A one-dimensional mixture of three Bose gases and one Fermi gas with contact repulsion

Spinless particles fill an infinite line, with ħ = 1, total density 1 and pair potentials λc δ(x − x′). We bound the ground-state energy per particle, E, at λ = 0.05, 0.1, 1 and 5.

Species | Density | Mass | c with A | c with B | c with C | c with D
A (boson) | 0.3 | 1 | 3 | 2 | 0 | 2
B (boson) | 0.1 | 4 | 2 | 2 | 1 | 0
C (boson) | 0.2 | 1.25 | 0 | 1 | 3 | 1
D (fermion) | 0.4 | 1 | 2 | 0 | 1 | –

Bounds on E and e(γ) are rounded outwards (lower ones down, upper ones up). Gaps come from the printed numbers.

A Lieb–Liniger gas of density n, inverse mass μ and coupling g has the energy density μn³e(γ)/2, with γ = g/(μn). Here e rises from γ at weak coupling to π²/3, and is enclosed from its integral equation, at the unrounded γ. The lowest state of any symmetry is bosonic, so this is a lower bound for any set of species that share μ and g. Split H into such pieces, where the μ's of those that hold a species add to at most its 1/mass, and the g's of those that hold a pair to at most its λc. The pieces' energies add to a lower bound. Like fermions never meet, so their coupling counts as ∞.

λ | Piece | n | μ | g | γ | e(γ) ≥ | Energy
0.05 | AB | 0.4 | 0.15 | 0.048 | 0.800 | 0.5371 | 0.00258
0.05 | AD | 0.7 | 0.044 | 0.1 | 3.25 | 1.414 | 0.01067
0.05 | BC | 0.3 | 0.1 | 0.05 | 1.67 | 0.9283 | 0.00125
0.05 | CD | 0.6 | 0.016 | 0.05 | 5.21 | 1.802 | 0.00311
0.05 | A | 0.3 | 0.806 | 0.002 | 0.00827 | 0.007956 | 0.00009
0.05 | C | 0.2 | 0.684 | 0.05 | 0.365 | 0.2803 | 0.00077
0.05 | D | 0.4 | 0.94 | ∞ | ∞ | 3.289 | 0.09893
So E ≥ 0.1174. Unused coupling: AB 0.052, BB 0.002.
0.1 | AB | 0.4 | 0.13 | 0.067 | 1.29 | 0.77280 | 0.00321
0.1 | AD | 0.7 | 0.087 | 0.2 | 3.28 | 1.4239 | 0.02125
0.1 | BC | 0.3 | 0.117 | 0.1 | 2.85 | 1.3116 | 0.00207
0.1 | CD | 0.6 | 0.031 | 0.1 | 5.38 | 1.8287 | 0.00612
0.1 | A | 0.3 | 0.783 | 0.033 | 0.140 | 0.11941 | 0.00126
0.1 | B | 0.1 | 0.003 | 0.033 | 110 | 3.1734 | 5×10⁻⁶
0.1 | C | 0.2 | 0.652 | 0.1 | 0.767 | 0.51937 | 0.00135
0.1 | D | 0.4 | 0.882 | ∞ | ∞ | 3.2898 | 0.09285
So E ≥ 0.1281. Unused coupling: AB 0.133.
1 | AB | 0.4 | 0.25 | 0.96 | 9.60 | 2.281 | 0.0182
1 | AD | 0.7 | 0.725 | 2 | 3.94 | 1.572 | 0.1955
1 | CD | 0.6 | 0.275 | 1 | 6.06 | 1.926 | 0.0572
1 | A | 0.3 | 0.025 | 0.04 | 5.33 | 1.822 | 0.0006
1 | C | 0.2 | 0.525 | 2 | 19.0 | 2.700 | 0.0057
So E ≥ 0.277. Unused coupling: AB 1.04, BB 1.04, BC 1.
5 | AB | 0.4 | 0.16 | 5 | 78.1 | 3.127 | 0.0160
5 | AD | 0.7 | 0.84 | 10 | 17.0 | 2.641 | 0.3805
5 | BC | 0.3 | 0.09 | 2.8 | 104 | 3.166 | 0.0038
5 | CD | 0.6 | 0.159 | 5 | 52.4 | 3.052 | 0.0524
5 | C | 0.2 | 0.551 | 7.2 | 65.3 | 3.097 | 0.0068
5 | D | 0.4 | 0.001 | ∞ | ∞ | 3.289 | 0.0001
So E ≥ 0.459. Unused coupling: AB 5, BB 2.2, BC 2.2.

From above, a group of species shares one Lieb–Liniger wavefunction, with μ averaged over its particles and g over its pairs. Groups that overlap are independent, and add the mean field λc n n′ for each two of their species. Separate domains divide the line; n is then the density inside one, and its energy is weighted by its share.

λ | Group | Domain (share) | n | μ | g | γ | e(γ) ≤ | Energy
0.05 | AB | 1 (1) | 0.4 | 13/16 | 0.128125 | 0.394 | 0.2992 | 0.00778
0.05 | C | 1 (1) | 0.2 | 0.8 | 0.15 | 0.938 | 0.6082 | 0.00195
0.05 | D | 1 (1) | 0.4 | 1 | ∞ | ∞ | 3.290 | 0.10528
Mean field adds 0.01700, so E ≤ 0.1321.
0.1 | AB | 1 (1) | 0.4 | 13/16 | 0.25625 | 0.788 | 0.5310 | 0.01381
0.1 | C | 1 (1) | 0.2 | 0.8 | 0.3 | 1.88 | 1.007 | 0.00322
0.1 | D | 1 (1) | 0.4 | 1 | ∞ | ∞ | 3.290 | 0.10528
Mean field adds 0.03400, so E ≤ 0.1564.
1 | A | 1 (0.37) | 30/37 | 1 | 3 | 3.70 | 1.521 | 0.1500
1 | C | 1 (0.37) | 20/37 | 0.8 | 3 | 6.94 | 2.036 | 0.0476
1 | B | 2 (0.63) | 10/63 | 0.25 | 2 | 50.4 | 3.045 | 0.0010
1 | D | 2 (0.63) | 40/63 | 1 | ∞ | ∞ | 3.290 | 0.2653
So E ≤ 0.464.
5 | A | 1 (0.43) | 30/43 | 1 | 15 | 21.5 | 2.759 | 0.2014
5 | C | 1 (0.43) | 20/43 | 0.8 | 15 | 40.3 | 2.988 | 0.0517
5 | B | 2 (0.57) | 10/57 | 0.25 | 10 | 228 | 3.233 | 0.0012
5 | D | 2 (0.57) | 40/57 | 1 | ∞ | ∞ | 3.290 | 0.3240
So E ≤ 0.579.

Method | λ = 0.05 | λ = 0.1 | λ = 1 | λ = 5
E ≥, pieces of one species (0.04 s per λ) | 0.1123 | 0.1173 | 0.145 | 0.156
E ≥, pieces of up to two species (0.08 s) | 0.1174 | 0.1281 | 0.277 | 0.459
E ≥, pieces of up to three species (0.08 s) | 0.1174 | 0.1281 | 0.277 | 0.459
E ≥, pieces of up to four species (0.08 s) | 0.1174 | 0.1281 | 0.277 | 0.459
E ≤, all independent | 0.1324 | 0.1574 | 0.546 | 2.157
E ≤, one group | 1.4558 | 1.4558 | 1.456 | 1.456
E ≤, all apart | 0.2759 | 0.3542 | 0.866 | 1.240
E ≤, best grouping | 0.1321 | 0.1564 | 0.464 | 0.579
best gap/upper bound | 11% | 18% | 40% | 21%